Bounds on the spread of a π₁ hole in catechol

Catechol, C₆H₆O₂, has the SMILES Oc1ccccc1O, whose order numbers its heavy atoms. It is held planar, with these (y, z) in Å: O1 (−1.27, −1.96), C2 (−0.63, −0.74), C3 (−1.28, 0.49), C4 (−0.52, 1.67), C5 (0.87, 1.60), C6 (1.52, 0.36), C7 (0.77, −0.81), O8 (1.40, −2.02), H on O1 (−2.23, −1.83), H on O8 (0.71, −2.71). The other hydrogens lie on the outer bisectors, with C–H = 1.09 Å. Ĥ is the Coulomb Hamiltonian of 10 π electrons (48 more are frozen) in 8 orbitals: π₁² π₂² π₃² π₄² π₅² of Hartree–Fock (RHF) in cc-pVDZ, and the 3 virtual π combinations closest to the STO-3G space. Its rounded integrals define a finite-basis problem, not the continuum one. Energies are in eV, with totals counted from E(RHF) = −380.451 Eh. The Fock levels are π₁ −16.67 (41% on O1), π₂ −15.09 (51% on O8), π₃ −12.84 (23% on C4), π₄ −9.06, π₅ −8.24 (24% on C4), π₆ 6.43, π₇ 6.74 and π₈ 12.69. Percentages are uncertified weights of orbitals on atoms and, below, of vectors in excitations i → a of the RHF determinant (only the largest are listed).

ψ is the lowest of 1176 ¹A′ states (in Cs). An electron is suddenly removed from π₁. Bound the probability F(t) that the ion is left less than t above ψ, from k Lanczos steps on the normalized hole state. Their diagonal and off-diagonal elements a_k and b_k are fixed by its first 2k energy moments (ψ comes from an untimed, verified diagonalization). Bounds are rounded outwards. Widths are taken from the printed bounds; other table entries, intermediate steps and diagnostics use unrounded values.

The π₁ spin orbital has occupation 0.9955, and its hole spreads over 2352 ²A″ states with mean a₁ = 16.711, against Koopmans' 16.67. The variance, b₁² = 3.544², is 20% π₁ π₅ → π₆, 19% π₂ π₅ → π₇ and 14% π₁ π₄ → π₇. By Cantelli, F(13) ≤ 3.544²/(3.544² + 3.711²) < 0.478 and F(25) ≥ 8.289²/(3.544² + 8.289²) ≈ 0.845.

With a₂ = 30.151 and b₂ = 8.537, the orthonormal polynomials at t = 19 are p₁ = 2.289/3.544 = 0.6459 and p₂ = (−11.151×0.6459 − 3.544)/8.537 = −1.2588. So a line at 19 can hold at most 1/(1 + 0.6459² + 1.2588²) ≈ 0.334. It does so when the Lanczos matrix is extended to 3×3 with the diagonal element 19 − 8.537×0.6459/(−1.2588) ≈ 23.4, which gives the rounded weights 0.6447 at 14.9, 0.3331 at 19 and 0.0222 at 36.4. By the Chebyshev–Markov–Stieltjes inequalities, its weight below t, without and with that line, encloses the true one: F(19) is in [0.644, 0.978]. No gap is needed.

The chain goes on with (a, b) = (34.9, 9.6), (34.4, 16.5), …, and 32 steps take 59 ms. The table bounds F(t), and its last row the most that any cell of a fine partition of the energy axis can hold:
t | k = 1 | k = 2 | k = 4 | k = 8 | k = 16 | k = 32
13 | [0, 0.478] | [0, 0.203] | [0, 0.048] | [0, 0.033] | [0, 0.008] | [0.001, 0.003]
15 | [0, 0.812] | [0, 0.701] | [0, 0.570] | [0, 0.508] | [0, 0.411] | [0.001, 0.232]
16 | [0, 0.962] | [0.001, 0.957] | [0.125, 0.912] | [0.200, 0.897] | [0.396, 0.853] | [0.614, 0.786]
17 | [0.006, 1] | [0.201, 0.972] | [0.542, 0.927] | [0.622, 0.912] | [0.682, 0.892] | [0.729, 0.844]
18 | [0.116, 1] | [0.475, 0.976] | [0.704, 0.937] | [0.752, 0.924] | [0.772, 0.917] | [0.808, 0.908]
19 | [0.294, 1] | [0.644, 0.978] | [0.772, 0.948] | [0.806, 0.935] | [0.833, 0.926] | [0.881, 0.913]
21 | [0.594, 1] | [0.797, 0.983] | [0.832, 0.969] | [0.857, 0.954] | [0.892, 0.935] | [0.903, 0.927]
25 | [0.845, 1] | [0.891, 0.994] | [0.901, 0.991] | [0.915, 0.983] | [0.921, 0.977] | [0.930, 0.968]
any one line | ≤ 1 | ≤ 0.96 | ≤ 0.90 | ≤ 0.87 | ≤ 0.79 | ≤ 0.72

Diagonalization (uncertified) finds the main lines 0.17 at 15.06 (30% π₄ π₅ → π₇), 0.53 at 15.41 (49% π₁ hole), 0.048 at 15.86 (34% π₄² → π₆) and 0.13 at 17.57 (17% π₄ π₅ → π₇). The widest interval left, at t = 15, is 0.06 eV from the line at 15.06. By k = 32, at least 28% of the π₁ hole is provably outside its strongest line.

For each hole, the same bounds on F at a window's two ends bound the weight in it:
hole | occupation | a₁ | b₁ | k | heaviest Ritz line | window | weight in it
π₁ | 0.995 | 16.71 | 3.54 | 32 | 0.671 at 15.42 | 13 to 17 | [0.727, 0.843]
π₂ | 0.998 | 15.05 | 3.72 | 32 | 0.905 at 14.09 | 12 to 16 | [0.917, 0.929]
π₃ | 0.985 | 13.13 | 3.16 | 32 | 0.776 at 11.72 | 10 to 14 | [0.776, 0.779]
π₄ | 0.964 | 9.73 | 3.11 | 32 | 0.935 at 8.97 | 7 to 11 | [0.935, 0.936]
π₅ | 0.964 | 8.89 | 3.17 | 32 | 0.950 at 8.23 | 6 to 10 | [0.950, 0.951]